Saturation field of competing exchange on the pendant-spin octahedral lattice, J = (1, −3)

Spins 1/2 sit on the infinite octahedral lattice with one extra site hanging from every site. Its 3D cell has six sites (A1 to A3, B1 to B3), and A2(−1,0,0) is A2 shifted by (−1,0,0) cells. Each cell's 15 bonds form two symmetry classes:
class 1, J₁ = 1: A1–A2, A1–A2(−1,0,0), A1–A2(0,0,1), A1–A2(−1,0,1), A1–A3, A1–A3(−1,0,0), A1–A3(0,1,0), A1–A3(−1,1,0), A2–A3, A2–A3(0,1,0), A2–A3(0,0,−1), A2–A3(0,1,−1) (making a connected net)
class 2, J₂ = −3: A1–B1, A2–B2, A3–B3 (to the pendant sites, making dimers)
H = Σ J Sᵢ·Sⱼ − h Σ Sᶻᵢ counts each bond once, with ħ = 1. Bound h*, the least h at which the fully polarized state is a ground state.

Bounds are rounded outwards (lower ones down, upper ones up), and a tiny safety margin can shift even round values. Gaps come from the printed bounds.

Let p₁, p₂ average the singlet projector Π = 1/4 − S·S by class, and n average ν = 1/2 − Sᶻ. A cell's energy exceeds the polarized state's by −12p₁ + 9p₂ + 6hn. Since 0 ≤ Πᵢⱼ ≤ νᵢ + νⱼ, and the antiferromagnetic couplings sum to 8 at A1 and 0 at B1, h* ≤ 8.

Give a magnon, or one flipped spin, the amplitudes u = 4, −4, 0, 1, −1, 0 on A1, A2, A3, B1, B2, B3 in every cell. A bond's Π is then (Δu)²/2, and by class Σ(Δu)² is 8 × 4² + 4 × 8² = 384 and 2 × 3² = 18. So h* ≥ (384 − 3 × 18)/(2 × 34) = 165/34 > 4.852.

This optimized state lies below the polarized one for h under its entry, by interval arithmetic.
state | h* ≥
one magnon, with Bloch phases (0°, 0°, 0°) per cell | 4.854
A search for compact bound states of two, three or four magnons found none that beats one magnon.

Spread the coefficients of −12p₁ + 9p₂ + 6hn over a cluster to make an operator W, perhaps with added terms whose weights cancel over equivalent places. If W ≥ 0, then summing its symmetry copies shows that no state lies below the polarized one, so h* ≤ h. Here is one of 8 clusters tried with tuned weights, the best trade-off of bound and simplicity in its size range:
I, a class-1 triangle with one of its 18 neighbours: A1, A2, A3, B2
The table has the best h at which a search by Newton's method certified each, to 0.001, with the number of free weights in brackets.
cluster | sites | equal weights | tuned weights | added pair terms | added three-site terms | gap relative to 4.854 | seconds
I | 4 | 6.001 | 4.855 (2) | 4.855 (4) | 4.855 (5) | 0.021% | 0.2

At h = 4.86, number the sites of I from 1 to 4 and share out these weights evenly:
Π, class 1, total −12: −8 over 1–2, 2–3; −4 over 1–3
Π, class 2, total 9: 9 over 2–4
ν, A sites, total 14.58: 12.01 over 1, 3; 2.57 over 2
ν, B sites, total 14.58: 14.58 over 4
With 1 to 4 flipped spins, W's lowest levels are 0.0050, 5.6, 17, 29. Interval Cholesky factorization proves W ≥ 0.0049 outside the polarized state, where it vanishes, so h* ≤ 4.86. The table's 4.855 comes from a separate certificate at that h, with the weights tuned to seven decimals.

The best upper bound is the table's entry for I with tuned weights, whose certificate isn't printed. So 4.854 ≤ h* ≤ 4.855. The two sides are only 0.001 apart.